Counting the levels of a sum of two powers

In the continuum in three dimensions, H = −∇² + V(r) (ħ = 1, mass ½), with V(r) = r² + 4√r. For E = 27, 22 and 16, limit the number N(ℓ) of levels below E with angular momentum ℓ, and the total Σ(2ℓ + 1)N(ℓ).

Limits and their constants are rounded outwards to the digits shown (lower ones down, upper ones up), before being turned into whole counts. The tables' limits and the percentages come from the printed numbers.

In t = ln r, N(ℓ) counts the levels of −d²/dt² − q below −λ², where λ = ℓ + ½ and q = r²(E − V). At E = 27, q = 27r² − 4r^(5/2) − r⁴, which peaks at r ≈ 3.0 and vanishes at 4.32. As q ≤ 99.68 ≤ 10.5², only ℓ ≤ 9 can count (Hardy). Each nodal interval needs its own share of ∫q₊^p dt, where q₊ = max(q, 0) (Bargmann for p = 1, otherwise Glaser–Martin–Grosse–Thirring):
∫q₊ dt ≈ 102.81, times 1/2, gives N ≤ 51.41/λ
∫q₊² dt ≈ 6834.2, times 3/16, gives N ≤ 1282/λ³
∫q₊⁴ dt ≈ 4.6550×10⁷, times 945/8192, gives N ≤ 5370000/λ⁷
∫√q₊ dt ≈ 16.142, times 2/π, gives N ≤ 10.28, as V is monotonic (Calogero–Cohn)
Solvable wells in t, with y ∝ r^b, give both limits. Morse's c + A(2y − y²) has ⌈(√A − √(λ² − c))/|b| − ½⌉ levels. A negative count means none. Interval arithmetic proves:
(a) Aimed at ℓ = 0, y = (r/3)² allows q ≥ 99(2y − y²), so N ≥ ⌈4.474 − λ/2⌉.
(b) Aimed at ℓ = 6, y = (r/3.1)² allows q ≤ 9.43 + 92(2y − y²), so N ≤ ⌈4.296 − √(λ² − 9.43)/2⌉ for λ² > 9.43.
(c) Aimed at ℓ = 0, y = (r/3.6)² allows q ≤ 0.03 + 160(2y − y²), so N ≤ ⌈5.825 − √(λ² − 0.03)/2⌉.
The table has the three integral limits that depend on λ, which are to be rounded down, and the lettered ones, which are to be rounded up. Then come the range that all the limits prove, Calogero and Cohn's included, and the true N from a validated node count.
ℓ | p=1 | p=2 | p=4 | (a) | (b) | (c) | proved | N
0 | 102.9 | 10300 | 688000000 | 4.22 | none | 5.60 | 5–6 | 5
1 | 34.3 | 380 | 315000 | 3.72 | none | 5.09 | 4–6 | 4
2 | 20.6 | 82.1 | 8800 | 3.22 | none | 4.58 | 4–5 | 4
3 | 14.7 | 29.91 | 835 | 2.72 | 3.46 | 4.08 | 3–4 | 3
4 | 11.5 | 14.1 | 144 | 2.22 | 2.66 | 3.58 | 3 | 3
5 | 9.35 | 7.71 | 35.3 | 1.72 | 2.02 | 3.08 | 2–3 | 2
6 | 7.91 | 4.67 | 10.96 | 1.22 | 1.44 | 2.58 | 2 | 2
7 | 6.86 | 3.04 | 4.03 | 0.72 | 0.88 | 2.08 | 1 | 1
8 | 6.05 | 2.09 | 1.68 | 0.22 | 0.34 | 1.58 | 1 | 1
9 | 5.42 | 1.50 | 0.77 | −0.28 | −0.19 | 1.08 | 0 | 0
The total, 165, is bracketed by 5 + 12 + 20 + 21 + 27 + 22 + 26 + 15 + 17 = 165 and 6 + 18 + 25 + 28 + 27 + 33 + 26 + 15 + 17 = 195. For ℓ ≤ 9, Bargmann alone allows 978, and all the integrals 441. Numerically, as λ rises from ½, N drops at λ ≈ 1.26, 3.20, 5.14, 7.08 and 9.01. These have Σλ ≈ 25.69 and Σλ³ ≈ 1257, which are 50% and 98% of their Lieb–Thirring limits, 51.41 and 1282.

At E = 22, q = 22r² − 4r^(5/2) − r⁴, which peaks at r ≈ 2.6 and vanishes at 3.77. As q ≤ 59.46 ≤ 8.5², only ℓ ≤ 7 can count. The integrals are about 61.686, 2446.6, 5931000 and 12.533, so N ≤ 30.85/λ, 458.8/λ³, 684200/λ⁷ and 7.98.
(a) Aimed at ℓ = 0, y = (r/2.6)² allows q ≥ 59(2y − y²), so N ≥ ⌈3.340 − λ/2⌉.
(b) Aimed at ℓ = 5, y = (r/2.7)² allows q ≤ 8.23 + 52(2y − y²), so N ≤ ⌈3.106 − √(λ² − 8.23)/2⌉ for λ² > 8.23.
(c) Aimed at ℓ = 0, y = (r/3.1)² allows q ≤ 0.12 + 90(2y − y²), so N ≤ ⌈4.244 − √(λ² − 0.12)/2⌉.
ℓ | p=1 | p=2 | p=4 | (a) | (b) | (c) | proved | N
0 | 61.7 | 3680 | 87600000 | 3.09 | none | 4.07 | 4–5 | 4
1 | 20.6 | 136 | 40100 | 2.59 | none | 3.52 | 3–4 | 3
2 | 12.4 | 29.4 | 1130 | 2.09 | none | 3.01 | 3–4 | 3
3 | 8.82 | 10.8 | 107 | 1.59 | 2.11 | 2.51 | 2–3 | 2
4 | 6.86 | 5.04 | 18.4 | 1.09 | 1.38 | 2.01 | 2 | 2
5 | 5.61 | 2.76 | 4.50 | 0.59 | 0.76 | 1.50 | 1 | 1
6 | 4.75 | 1.68 | 1.40 | 0.09 | 0.19 | 0.999 | 1 | 1
7 | 4.12 | 1.09 | 0.52 | −0.41 | −0.35 | 0.50 | 0 | 0
The total, 84, is bracketed by 4 + 9 + 15 + 14 + 18 + 11 + 13 = 84 and 5 + 12 + 20 + 21 + 18 + 11 + 13 = 100.

At E = 16, q = 16r² − 4r^(5/2) − r⁴, which peaks at r ≈ 2.1 and vanishes at 3.01. As q ≤ 25.56 ≤ 5.5², only ℓ ≤ 4 can count. The integrals are about 26.810, 457.13, 204640 and 8.3003, so N ≤ 13.41/λ, 85.72/λ³, 23610/λ⁷ and 5.29.
(a) Aimed at ℓ = 0, y = (r/2.1)² allows q ≥ 25(2y − y²), so N ≥ ⌈2.000 − λ/2⌉.
(b) Aimed at ℓ = 3, y = (r/2.2)² allows q ≤ 3.57 + 23(2y − y²), so N ≤ ⌈1.898 − √(λ² − 3.57)/2⌉ for λ² > 3.57.
(c) Aimed at ℓ = 0, y = (r/2.5)² allows q ≤ 0.18 + 39(2y − y²), so N ≤ ⌈2.623 − √(λ² − 0.18)/2⌉.
ℓ | p=1 | p=2 | p=4 | (a) | (b) | (c) | proved | N
0 | 26.9 | 686 | 3030000 | 1.75 | none | 2.50 | 2–3 | 2
1 | 8.94 | 25.4 | 1390 | 1.25 | none | 1.91 | 2 | 2
2 | 5.37 | 5.49 | 38.7 | 0.75 | 1.08 | 1.40 | 1–2 | 1
3 | 3.84 | 1.9994 | 3.67 | 0.25 | 0.43 | 0.89 | 1 | 1
4 | 2.98 | 0.95 | 0.64 | −0.25 | −0.14 | 0.39 | 0 | 0
The total, 20, is bracketed by 2 + 6 + 5 + 7 = 20 and 3 + 6 + 10 + 7 = 26.